Two-electron density-matrix bounds for Cl₃⁺ with Cl–Cl at 4.1 Å, (14e, 9o)

The model geometry is C2v, with these bond lengths in Å: Cl1–Cl2, Cl2–Cl3 2.03. Angle: Cl1–Cl2–Cl3 109°. From there Cl1–Cl2 and Cl2–Cl3 are set to 4.1 Å, the pieces moving rigidly. H is the Coulomb Hamiltonian of 14 electrons in the 9 natural orbitals of a ¹A₁ CASSCF/cc-pVDZ solution, with 18 inner orbitals (9 a₁, 1 a₂, 2 b₁, 6 b₂) kept full. This finite model is defined by its integrals in double precision, and its lower bounds say nothing about the continuum.

Orbitals (C2v labels; main atomic weights):
1 (b₂), 2 (a₁): nonbonding; Cl1/Cl3 3p 100%
3 (b₂): nonbonding; Cl1/Cl3 3p 99%
4 (a₁): nonbonding; Cl1/Cl3 3p 100%
5 (b₁): Cl2 3pπ
6 (b₂), 7 (a₁): Cl2 3p
8 (a₂), 9 (b₁): nonbonding π; Cl1/Cl3 3p 100%

The determinant Φ with occupations |202220222⟩ lies at −1377.6484 hartree. E is H's lowest singlet eigenvalue, in millihartree (mEh) from there, and −E will be called the correlation energy. How closely does each positivity condition bound E, and what does it forbid?

Energy bounds are rounded outwards (lower ones down, upper ones up). The gaps and percentages that follow come from the printed numbers.

⟨H⟩ is linear in the one- and two-electron density matrices (the moments), so its minimum under conditions that every state obeys is a lower bound, here certified in interval arithmetic. The minimizing moments are called the optimum. With annihilators a, occupations n = a†a and their total N, ⟨B†B⟩ ≥ 0 for any linear combination B of monomials aa (D), a†a† (Q) or a†a (G). For aaa (T1) or a†aa (T2), the three-electron terms cancel in ⟨B†B + BB†⟩ ≥ 0. The moments are spin-invariant, and obey the sum rules ⟨X(N − 14)⟩ = ⟨XS_z⟩ = 0 for X = 1 or a†a. So the 14 electrons form 28 singlet and 63 triplet pairs, and the 4 holes 3 and 3. The 492 distinct moments fill blocks of these sizes.
operators | A₁ | A₂ | B₁ | B₂
D, Q, spin 0 | 16 | 9 | 9 | 11
D, Q, spin 1 | 7 | 9 | 9 | 11
G, spin 0 | 23 | 18 | 18 | 22
G, spin 1 | 23 | 18 | 18 | 22
T1, spin 1/2 | 62 | 58 | 58 | 62
T1, spin 3/2 | 19 | 25 | 21 | 19
T2, spin 1/2 | 189 | 175 | 176 | 189
T2, spin 3/2 | 81 | 83 | 79 | 81

Full CI (151 ¹A₁ functions) gives a state Ψ with the leading weights |222221111⟩ 0.998, |222112121⟩ 0.00031, |221212112⟩ 0.00026, |221211221⟩ 0.00023 and occupations 2.000, 2.000, 1.999, 1.999, 1.999, 1.001, 1.001, 1.001, 1.001. Φ has little weight in it, so the correlation energy here includes a change of configuration. Another singlet lies only about 1.5 mEh higher, so an optimum may resemble a mixture of states more than Ψ. Ψ proves E ≤ −325.0 and is numerically exact, so a lower bound's gap to that is its own slack.

In the ladder, Pauli caps each spin orbital at one electron. An eigenvalue is the least value of a condition's mean square over B with coefficients of norm 1, and the last column has those below −10⁻⁵ of the next two conditions, at each optimum.
conditions | E ≥ | gap | gap over −E | seconds | eigenvalues
D | −11752 | 11427 | 3516% | 0.2 | Q −6.0, G −42
D+Pauli | −11020 | 10695 | 3291% | 0.2 | Q −1.0, G −11
DQ | −645 | 320 | 98% | 0.3 | G −1.0, T1 −0.50
DG | −545 | 220 | 68% | 0.4 | Q −0.54, T1 −0.16
DQG | −381.4 | 56.4 | 17% | 0.5 | T2 −0.078
DQG+T1 | −381.4 | 56.4 | 17% | 1.2 | T2 −0.076
DQG+T2 | −381.3 | 56.3 | 17% | 6.7 | –
DQG+T1+T2 | −381.3 | 56.3 | 17% | 7.1 | –

D alone lets orbital 4 [nonbonding] hold 6.45 electrons, and Pauli closes 6.4% of the D gap.

The D+Pauli optimum violates Q, for example on orbitals 2 [nonbonding] and 8 [nonbonding π]. For B = a†₂↑a†₈↑, B†B = (1−n₂↑)(1−n₈↑) = 1 − n₂↑ − n₈↑ + n₂↑n₈↑ has the rounded mean 0.000 in Ψ, but −1.000 in that optimum. In all, Q closes 97% of the D+Pauli gap. Imposing this inequality alone gains next to nothing. All of Q on these 2 orbitals gains next to nothing.

The DQ optimum violates G, for example on orbitals 6, 7 [Cl2 3p] and 8, 9 [nonbonding π]. Take B₁ = a†₆↑a₈↑ and B₂ = a†₇↓a₉↓.
rounded mean of | Ψ | DQ
B₁†B₁ = (1−n₆↑)n₈↑ = n₈↑ − n₆↑n₈↑ | 0.416 | 0.013
B₂†B₂ = (1−n₇↓)n₉↓ = n₉↓ − n₇↓n₉↓ | 0.416 | 0.013
B₁†B₂ = a†₈↑a₆↑a†₇↓a₉↓ = −a†₇↓a†₈↑a₉↓a₆↑ | −0.003 | −0.681
In the last column the cross term's size exceeds the Cauchy–Schwarz limit √(0.013×0.013) = 0.013. For B = B₁ + B₂, ⟨B†B⟩ = 0.013 + 0.013 − 2×0.681 = −1.336, against 0.826 in Ψ. In all, G closes 82% of the DQ gap. Imposing this 2×2 block alone gains next to nothing. All of G on these 4 orbitals gives E ≥ −638, or 2.7% of the gain from G.

The DG optimum violates Q, for example on orbital 5 [Cl2 3pπ]. For B = a†₅↑a†₅↓, B†B = (1−n₅↑)(1−n₅↓) = 1 − n₅↑ − n₅↓ + n₅↑n₅↓ has the rounded mean 0.000 in Ψ, but −0.125 in that optimum. In all, Q closes 74% of the DG gap. Imposing this inequality alone gives E ≥ −534, or 6.7% of the gain from Q.

T1 adds next to nothing to DQG.

T2 adds next to nothing to DQG.

T2 adds next to nothing to DQG+T1.

The optima's moments, here and above, are uncertified. In this selection, n with no arrow counts both spins, and S is an orbital's spin.
rounded mean of | Ψ | DQG+T1+T2 | DQG+T1 | DQG | DQ
n₁ | 2.000 | 1.400 | 1.405 | 1.405 | 1.999
n₂ | 2.000 | 1.391 | 1.398 | 1.398 | 1.999
n₃ | 1.999 | 1.986 | 1.982 | 1.982 | 1.946
n₄ | 1.999 | 1.996 | 1.991 | 1.991 | 1.937
n₅ | 1.999 | 1.997 | 1.997 | 1.997 | 2.000
n₆ | 1.001 | 1.249 | 1.249 | 1.249 | 1.055
n₇ | 1.001 | 1.245 | 1.243 | 1.243 | 1.064
n₈ | 1.001 | 1.368 | 1.366 | 1.366 | 1.000
n₉ | 1.001 | 1.368 | 1.369 | 1.369 | 1.000
S₇·S₉ | −0.499 | −0.193 | −0.261 | −0.261 | 0.314
S₆·S₉ | −0.499 | −0.193 | −0.146 | −0.147 | −1.026

So −381.3 ≤ E ≤ −325.0.